Dicke model of 4 + 20 qubits

Qubits with Pauli matrices X, Y, Z form groups of N = 4 and 20, and Σₛ sums over group s. They couple to an untruncated mode through q = a + a† and yₛ = ΣₛXᵢ/√Nₛ. In units of a's quantum,
H = a†a + 0.75Σ₁Zᵢ + Σ₂Zᵢ + 0.3qy₁ + 0.3qy₂.
Enclose the ground energy E over all spin sectors, and ⟨q²⟩.

Bounds and percentage ranges are rounded outwards (lower ends down, upper ends up), and product states' energies are rounded up. Gaps and percentage errors come from the printed numbers.

With |A|² = A†A, a†a = |a − a†|²/4 + q²/4 − 1/2, so the commuting coordinates x = (q, y₁, y₂) have the potential xᵀKx/4, with K = [1, 0.6, 0.6; 0.6, 0, 0; 0.6, 0, 0]. The qubits' splittings are Δ = 1.5, 2. If each group were an oscillator (Holstein–Primakoff), the squared frequencies would be the eigenvalues of diag(1, 1.5, 2)(K + diag(0, 1.5, 2)), so z³ − 7.25z² + 13.99z − 5.22 = 0 and z ≈ 0.488, 2.52, 4.24. The unrounded roots estimate E as (Σ√z − 4.5)/2 − 23 ≈ −23.07711. A product state with ⟨X⟩ = 0, 0, and each mode in its best Gaussian state, gives E ≤ −23.00000. Ritz's method on 2480 permutation-symmetric states about it gives E ≤ −23.07608, a gain of C ≈ 0.0761.

From below, subtract |A|²/4 for one operator A on each mode and each qubit, as if the ground state were a Gaussian in x.
For a: A = (a − a†) + 0.9q + 0.26y₁ + 0.21y₂. Its commutator leaves (0.9 − 1)/2 = −0.05.
For a qubit of group 1: A = −icY + 1.24(X − y₁/√4) + (0.31q + 1.21y₁ − 0.02y₂)/√4. Its own X has the weight 1.24 + (1.21 − 1.24)/4 = 1.2325, so c = 1.5/1.2325 ≈ 1.21704 makes the commutator supply 0.75Z. In the sum over the group, Σ(X − y/√N)² = N − y² and its cross terms cancel, so the group costs 4(c² + 1.24²)/4 ≤ 3.01879.
For a qubit of group 2: A = −icY + 1.42(X − y₂/√20) + (0.3q − 0.02y₁ + 1.4y₂)/√20. Its own X has the weight 1.42 + (1.4 − 1.42)/20 = 1.419, so c = 2/1.419 ≈ 1.4094433, and the cost is 20(c² + 1.42²)/4 ≤ 20.01466.
Let W's rows be the linear forms in x that end each A. What is left of K is
K + diag(0, 1.24², 1.42²) − WᵀW = [0.0039, −0.0031, −0.0028; −0.0031, 0.0055, −0.0024; −0.0028, −0.0024, 0.0119].
That is positive semidefinite, with the nonzero pivots 0.0039, 0.0030, 0.0028, so E ≥ −0.05 − 3.01879 − 20.01466 = −23.08345.

With more digits, and with parts of W left out:
restriction | lower bound | gap/C | time
no x in the mode's A (adiabatic) | −23.501 | 5.6 | 20 ms
W diagonal | −23.783 | 9.3 | 20 ms
no q in the qubits' A | −23.201 | 1.6 | 10 ms
no y in the mode's A | −23.119 | 0.56 | 10 ms
no restriction | −23.07646 | 0.0050 | 10 ms
The oscillator estimate is too low by 0.85% to 1.4% of C.

Re-optimized squares give H + 0.01q² ≥ −23.06403 and H − 0.01q² ≥ −23.08932. Subtracting E ≤ −23.07608 and dividing shows 1.205 ≤ ⟨q²⟩ ≤ 1.324 in the ground state, where a's vacuum has 1.

With one thing changed, and C taken afresh in each row:
change | product state's ⟨X⟩ | its energy | oscillator estimate | E | gap/C
mode–qubit couplings × 0.25 | 0, 0 | −23.0000000 | −23.0041588 | [−23.0041579, −23.0041566] | 3.1e-4
× 0.5 | 0, 0 | −23.000000 | −23.017064 | [−23.017040, −23.017026] | 8.2e-4
× 0.75 | 0, 0 | −23.000000 | −23.040215 | [−23.040064, −23.039980] | 0.0021
× 1.5 | 0, 0 | −23.000 | −23.267 | [−23.242, −23.230] | 0.052
× 2 | 0.903, 0.577 | −24.550 | unstable | [−24.850, −24.654] | 1.9
each N × 4 | 0, 0 | −92.00000 | −92.07711 | [−92.07695, −92.07684] | 0.0014
each N × 20 | 0, 0 | −460.000000 | −460.077111 | [−460.077080, −460.077056] | 3.1e-4